Ising model on the pyrochlore lattice, with J₁, J₃, J₃′, J₄ and h

The infinite pyrochlore lattice has sites (0,0,0), (1,1,0), (1,0,1), (0,1,1), repeated with periods (2,2,0), (2,0,2) and (0,2,2), with metric R² = x² + y² + z². Each site has a spin σ = ±1, and H = Σ J σᵢσⱼ − Σ h σᵢ, counting each pair once, with couplings labelled by symmetry class.

class | R² | example | pairs per site
1 | 2 | (0,0,0) to (1,1,0) | 3
3 | 8 | (0,0,0) to (−2,2,0), no site at its midpoint | 3
3′ | 8 | (0,0,0) to (2,2,0), a site at its midpoint | 3
4 | 10 | (0,0,0) to (−3,1,0) | 6

Bound the ground-state energy per site, E₀, for (J₁, J₃, J₃′, J₄, h) = (−8, −1, 2, 2, 1), (8, −1, −2, −1, 20), (3, −3, 2, 1, 8) and (12, 6, −2, 6, 161).

With spatial averages M = ⟨σ⟩ and C = ⟨σᵢσⱼ⟩, the energy per site is E = 3J₁C₁ + 3J₃C₃ + 3J₃′C₃′ + 6J₄C₄ − hM. An inequality that holds in every state of a small cluster can be averaged over all the cluster's symmetry images. That makes it a linear constraint on these moments in any configuration, periodic or not. Below, a, b, c, … are the values on a cluster's sites, in order, and brackets give the classes of their pairs. Each step adds a constraint that the last optimum violates, and minimizes E again. The steps were picked from a wider search, with the final certificate known.

For (−8, −1, 2, 2, 1), E = −M − 24C₁ − 3C₃ + 6C₃′ + 12C₄. Term by term, E ≥ −46 at the moments (M, C₁, C₃, C₃′, C₄) = (1, 1, 1, −1, −1).
On the pair a (0,0,0), b (−3,1,0) [in class 4], L₁ = ⟨(1−a)(1−b)⟩ = 1 − 2M + C₄ ≥ 0. It was −2 at the last optimum; now linear programming gives E ≥ −45 at (0, 1, 1, −1, −1).
On the straight row a (0,0,0), b (1,1,0), c (2,2,0) [ab, bc in class 1; ac in 3′], ⟨(a−b+c)²⟩ = 3 − 4C₁ + 2C₃′ ≥ 1, as the sum is odd, so L₂ = 1 − 2C₁ + C₃′ ≥ 0. It was −2; now E ≥ −33 at (0, 1, 1, 1, −1).
On (3,−1,0), (0,0,0), (1,1,0) [bc in 1; ac in 3; ab in 4], (a+b−c)² ≥ 1 gives L₃ = 1 − C₁ − C₃ + C₄ ≥ 0. It was −2; now E ≥ −27 at (0, 1, −1, 1, −1).
On (0,0,0), (2,2,0), (2,0,2) [bc in 3; ab, ac in 3′], (b+c−a)² ≥ 1 gives L₄ = 1 + C₃ − 2C₃′ ≥ 0. It was −2; now E ≥ −117/5 at (0, 3/5, −3/5, 1/5, −1).
On (3,−1,0), (0,0,0), (2,2,0) [bc in 3′; ab, ac in 4], (a+b+c)² ≥ 1 gives L₅ = 1 + C₃′ + 2C₄ ≥ 0. It was −4/5; now E ≥ −127/6 at (1/6, 2/3, −1/3, 1/3, −2/3).
On the tetrahedron a (2,−1,1), b (1,0,1), c (0,0,0), d (−1,−1,0) [ab, bc, cd in 1; da in 4], one of a = b, b = c, c = d, d ≠ a must fail. Their failure rates obey 3(1 − C₁)/2 + (1 + C₄)/2 ≥ 1, or L₆ = 2 − 3C₁ + C₄ ≥ 0. It was −2/3; now E ≥ −73/4 at (1/4, 1/2, 0, 0, −1/2).
On a (3,−1,0), b (0,0,0), c (1,1,0), d (2,2,0) [bc, cd in 1; ac in 3; bd in 3′; ab, ad in 4], ⟨(a+b−c+d−1)²⟩ = 5 − 4M − 4C₁ − 2C₃ + 2C₃′ + 4C₄ ≥ 1, so L₇ = 2 − 2M − 2C₁ − C₃ + C₃′ + 2C₄ ≥ 0. It was −1/2; now E ≥ −18 at (0, 1/2, 0, 0, −1/2).
The certificate is E + 18 = (7/2)L₂ + (5/2)L₃ + 2L₅ + (9/2)L₆ + (1/2)L₇, in which no term is negative. From above, a search of periodic cells suggests σ = −1 only where x + y − z ≡ 0, 6 mod 8 (8-site cell). Per cell 6 of 24, 12 of 24, 12 of 24 and 36 of 48 pairs are antiparallel, which matches the optimum, so E₀ = −18.
Relative to the ordering energy (a uniformly random configuration’s energy minus this one’s), 18, the gap went 156%, 150%, 83%, 50%, 30%, 18%, 1.4%, 0, and dropping one constraint reopens it to 26% (L₂), 14% (L₃), 15% (L₅), 17% (L₆) or 1.4% (L₇). For general couplings the multipliers are (18J₃′ − 3J₁ − 6J₃ − 18J₄ − 2h)/8 on L₂, (−6J₃ − h)/2 on L₃, (3J₁ + 6J₃ + 6J₃′ + 18J₄ − 2h)/8 on L₅, (6J₃ + 6J₄ − 3J₁ − 6J₃′)/4 on L₆ and h/2 on L₇. Varying h alone, the proof holds for 0 ≤ h ≤ 6.

For (8, −1, −2, −1, 20), E = −20M + 24C₁ − 3C₃ − 6C₃′ − 6C₄. With L₁ to L₇, E ≥ −59 at (1, −1, 1, 1, 1).
On (0,0,0), (1,1,0) [in class 1], L₈ = ⟨(1−a)(1−b)⟩ = 1 − 2M + C₁ ≥ 0. It was −2; now E ≥ −39 at (0, −1, 1, 1, 1).
On (0,0,0), (1,1,0), (1,0,1) [all pairs in class 1], (a+b+c)² ≥ 1 gives L₉ = 1 + 3C₁ ≥ 0. It was −2; now E ≥ −89/3 at (1/3, −1/3, 1, 1, 1).
On the sites of L₃, (b+c−a)² ≥ 1 gives L₁₀ = 1 + C₁ − C₃ − C₄ ≥ 0. It was −4/3; now E ≥ −65/3 at (1/3, −1/3, 1, 1, −1/3).
On the regular tetrahedron a (0,0,0), b (1,1,0), c (1,0,1), d (0,1,1) [all pairs in class 1], ⟨(a+b+c+d−1)²⟩ = 5 − 8M + 12C₁ ≥ 1, so L₁₁ = 1 − 2M + 3C₁ ≥ 0. It was −2/3; now E ≥ −19 at (1/2, 0, 1, 1, 0).
The certificate is E + 19 = 3L₄ + 6L₈ + 6L₁₀ + 4L₁₁. Take σ = −1 only where x − y − z ≡ 2 mod 4 (4-site cell). Per cell 6 of 12, 0 of 12, 0 of 12 and 12 of 24 pairs are antiparallel, which matches the optimum, so E₀ = −19.
Relative to the ordering energy, 19, the gap went 211%, 105%, 56%, 14%, 0, and dropping one constraint reopens it to 16% (L₄), 21% (L₈), 32% (L₁₀) or 14% (L₁₁). For general couplings the multipliers are 3J₃ − 6J₄ on L₄, (3h − 6J₁ − 12J₄)/4 on L₈, −6J₄ on L₁₀, (6J₁ + 12J₄ − h)/4 on L₁₁ and 12J₄ − 6J₃ − 3J₃′ on (1 − C₃′). Varying h alone, the proof holds for 12 ≤ h ≤ 36. Below 12 the structure is beaten by σ = −1 only where z ≡ 1 mod 2 (4-site cell), with moments (0, −1/3, 1, 1, −1/3). Above 36 it is beaten by σ = +1 everywhere, with moments (1, 1, 1, 1, 1).

For (3, −3, 2, 1, 8), E = −8M + 9C₁ − 9C₃ + 6C₃′ + 6C₄. With L₁ to L₁₁, E ≥ −86/5 at (1/5, −1/5, 1, −3/5, −1/5).
On a (2,1,−1), b (0,0,0), c (1,1,0), d (2,2,0), e (2,−1,1), f (0,1,1), g (2,0,2) [ac, ad, bc, bf, cd, cf, eg in 1; ab, be, ce, cg, df, fg in a further class 2, with R² = 6; ae, dg in 3; af, bd, bg, ef in 3′; ag, de in 4], ⟨(2a+b+c+2d−e+f−g)²⟩ = 13 + 24C₁ − 8C₃ + 4C₃′ − 8C₄ ≥ 1, so L₁₂ = 3 + 6C₁ − 2C₃ + C₃′ − 2C₄ ≥ 0. It was −2/5; now E ≥ −131/8 at (7/32, −3/16, 15/16, −1/2, −1/4).
On a (2,1,−1), b (2,−2,0), c (0,0,0), d (0,1,1), e (2,0,2), add these lines, whose means follow the arrows:
  −(a + b + d + e) → −4M
  cd → C₁
  −2bc → −2C₃
  ad + be → 2C₃′
  2ab + ae → 3C₄
  de − ac → 0, in class 2
Over 2⁵ states the least sum is −4, so L₁₃ = 4 − 4M + C₁ − 2C₃ + 2C₃′ + 3C₄ ≥ 0. It was −11/16; now E ≥ −15 at (1/14, −2/7, 19/21, −5/21, −8/21).
The certificate is E + 15 = 2L₃ + (1/2)L₅ + (3/2)L₁₂ + 2L₁₃. Take σ = −1 only at (0,0,0), (1,1,0), (−2,2,0), (−1,3,0), (1,0,1), (0,1,1), (3,2,1), (2,3,1), (0,−2,2), (−2,0,2), (3,1,2), (1,3,2), (0,−1,3), (−1,0,3), (2,1,3), (1,2,3), with periods (4,4,0), (4,0,4), (0,4,4) (32-site cell). Per cell 48 of 96, 0 of 96, 96 of 96 and 96 of 192 pairs are antiparallel, and the moments are (0, 0, 1, −1, 0), so E₀ = −15.
Relative to the ordering energy, 15, the gap went 15%, 9.2%, 0, and dropping one constraint reopens it to 2.1% (L₃), 4.4% (L₅), 6.7% (L₁₂) or 9.2% (L₁₃). The simpler choice of σ = −1 only at (1,1,0), (0,1,1), (2,3,1), (1,3,2), with periods (2,0,2), (2,4,−2), (−2,4,2) (16-site cell) has moments (1/2, 1/6, 1, 0, 1/6), so the certificate's nonzero terms are L₅ = 4/3, L₁₂ = 5/3 and L₁₃ = 2/3, and it lies (1/2)·(4/3) + (3/2)·(5/3) + 2·(2/3) = 9/2 above the lower bound.

For (12, 6, −2, 6, 161), E = −161M + 36C₁ + 18C₃ − 6C₃′ + 36C₄. With L₁ to L₁₃, E ≥ −411/4 at (3/4, 1/2, −1, 0, 1/2).
On (0,0,0), (−2,2,0) [in class 3], L₁₄ = ⟨(1−a)(1−b)⟩ = 1 − 2M + C₃ ≥ 0. It was −3/2; now E ≥ −167/2 at (1/2, 0, 0, 1/2, 0).
On the regular tetrahedron a (0,0,0), b (2,2,0), c (2,0,2), d (0,2,2) [bc, bd, cd in 3; ab, ac, ad in 3′], ⟨(b+c+d−a−1)²⟩ = 5 − 4M + 6C₃ − 6C₃′ ≥ 1, so L₁₅ = 2 − 2M + 3C₃ − 3C₃′ ≥ 0. It was −1/2; now E ≥ −165/2 at (1/2, 0, 0, 1/3, 0).
On a (3,0,−1), b (2,1,−1), c (3,−1,0), d (0,0,0), e (2,2,0), f (2,−1,1), g (0,1,1), k (3,2,1), l (2,0,2), m (3,1,2), add:
  2(d + g) − 5(a + c + k + m) − 7(b + e + f + l) → −44M
  3(be + fl) + 2dg + ab + ac + cf + ek + km + lm → 14C₁
  3(bf + el) + ak + cm → 8C₃
  −2(bg + de + dl + fg) → −8C₃′
  3(bl + ef) + al + am + bm + ce + ck + fk → 12C₄
  ae + af + bc + bk + cl + em + fm + kl − 2(bd + df + eg + gl) → 0, in class 2
Over 2¹⁰ states the least sum is −22, so L₁₆ = 11 − 22M + 7C₁ + 4C₃ − 4C₃′ + 6C₄ ≥ 0. It was −4/3; now E ≥ −161/2 at (1/2, 0, 0, 0, 0).
The certificate is E + 161/2 = 27L₁ + (99/4)L₈ + (1/4)L₁₁ + 12L₁₄ + (3/2)L₁₆. Take σ = −1 only at (0,0,0), (3,2,1), (1,3,2), (2,1,3), with periods (4,0,0), (0,4,0), (0,0,4) (16-site cell). Per cell 24 of 48, 24 of 48, 24 of 48 and 48 of 96 pairs are antiparallel, which matches the optimum, so E₀ = −161/2.
Relative to the ordering energy, 161/2, the gap went 28%, 3.7%, 2.5%, 0, and dropping one constraint reopens it to 9.6% (L₁), 12% (L₈), 0.18% (L₁₁), 15% (L₁₄) or 2.5% (L₁₆). As C₃ = −(3/2)L₈ + (1/2)L₁₁ + L₁₄, any configuration within ε of E₀ has −(2/33)ε ≤ C₃ ≤ 2ε.

The searches whose results were kept took 0.2 s, with candidate clusters and inequalities already listed.